The ground state's angular momentum in a quantum disc in a non-uniform field

The Hamiltonian H = (−i∇ − A)² − 6r² acts on the continuum disc r < 1, with ψ = 0 at r = 1. The field is B = 4 − 16r², so A_φ = 2r − 4r³. Which angular factor e^(imφ) has the lowest level E, and what is E?

Bounds are rounded outwards (lower ones down, upper ones up). Gaps come from the printed numbers.

The enclosed flux is Φ = 2r² − 4r⁴ quanta, and sector m has the potential (m − Φ)²/r² − 6r². Since −2 ≤ Φ ≤ 0.25, any m < −2 or m > 1 has a higher potential everywhere than the nearer of those two, and can't be lowest. Put x = r² and write the radial function as r^|m| f(x). For f > 0 obeying the boundary conditions, a sector's lowest level lies within the range of Hf/f (Barta). When its numerator and denominator are expanded in x^j(1 − x)^(n − j), with n the larger degree, Hf/f is a weighted mean of the ratios of their coefficients. Numerical solutions suggest separating the sectors at 9.

m = 0: Hf = −4x f″ − 4f′ − (2x + 16x² − 16x³)f.
  f = (1 − x)(3 − x), f′ = −4 + 2x,
  Hf/f = (16 − 6x − 46x² + 64x³ − 16x⁴)/(3 − x).
The ratios are 16/3 ≈ 5.33, 58/11 ≈ 5.27, 32/15 ≈ 2.13, 18/9 ≈ 2.00, 12/2 ≈ 6.00, all below 9.

m = −2: Hf = −4x f″ − 12f′ + (8 − 18x − 16x² + 16x³)f.
  f = (1 − x)(5 − 3x), f′ = −8 + 6x,
  Hf/f = (136 − 114x − 26x² + 128x³ − 48x⁴)/(5 − 3x).
The ratios are 136/5 ≈ 27.20, 430/17 ≈ 25.29, 448/21 ≈ 21.33, 278/11 ≈ 25.27, 76/2 ≈ 38.00, all above 9.

m = −1: Hf = −4x f″ − 8f′ + (4 − 10x − 16x² + 16x³)f.
  f = (1 − x)(2 − x), f′ = −3 + 2x,
  Hf/f = (32 − 24x − 22x² + 48x³ − 16x⁴)/(2 − x).
The ratios are 32/2 ≈ 16.00, 104/7 ≈ 14.86, 98/9 ≈ 10.89, 60/5 ≈ 12.00, 18/1 ≈ 18.00, all above 9.

m = 1: Hf = −4x f″ − 8f′ − (4 − 6x + 16x² − 16x³)f.
  f = (1 − x)(8 − 7x + 2x²), f′ = −15 + 18x − 6x²,
  Hf/f = (88 − 20x − 178x² + 252x³ − 144x⁴ + 32x⁵)/(8 − 7x + 2x²).
The ratios are 88/8 ≈ 11.00, 420/33 ≈ 12.73, 622/54 ≈ 11.52, 478/44 ≈ 10.86, 186/18 ≈ 10.33, 30/3 ≈ 10.00, all above 9.

So the ground state has m = 0. Polynomials fitted to flatten Hf/f about the numerical energies, checked exactly, for it and for m = 1, which lies about 6.92 higher:
degree | E ≥ | E ≤ | m = 1 level ≥ | ≤ | E's gap/splitting | seconds
3 | 3.1 | 6.2 | 10.76 | 11.72 | 0.45 | 0.01
4 | 4.01 | 5.00 | 10.98 | 11.82 | 0.14 | 0.01
6 | 4.619 | 4.631 | 11.532 | 11.564 | 0.0017 | 0.02
8 | 4.62427 | 4.62494 | 11.54770 | 11.54827 | 9.7e-5 | 0.03
11 | 4.62461951 | 4.62462010 | 11.54798830 | 11.54798886 | 8.5e-8 | 0.03

The candidate sectors' lowest levels are about 25.247 (m = −2), 14.030 (m = −1), 4.625 (m = 0) and 11.548 (m = 1). The commutator bound H ≥ −B − 6r² gives only −4.

The lowest sector as B is scaled:
factor | m | lower | upper
0.3 | 0 | 4.4462 | 4.4463
0.55 | 0 | 4.4879 | 4.4880
0.85 | 0 | 4.5702 | 4.5703
1 | 0 | 4.6246 | 4.6247
1.1 | 0 | 4.6657 | 4.6658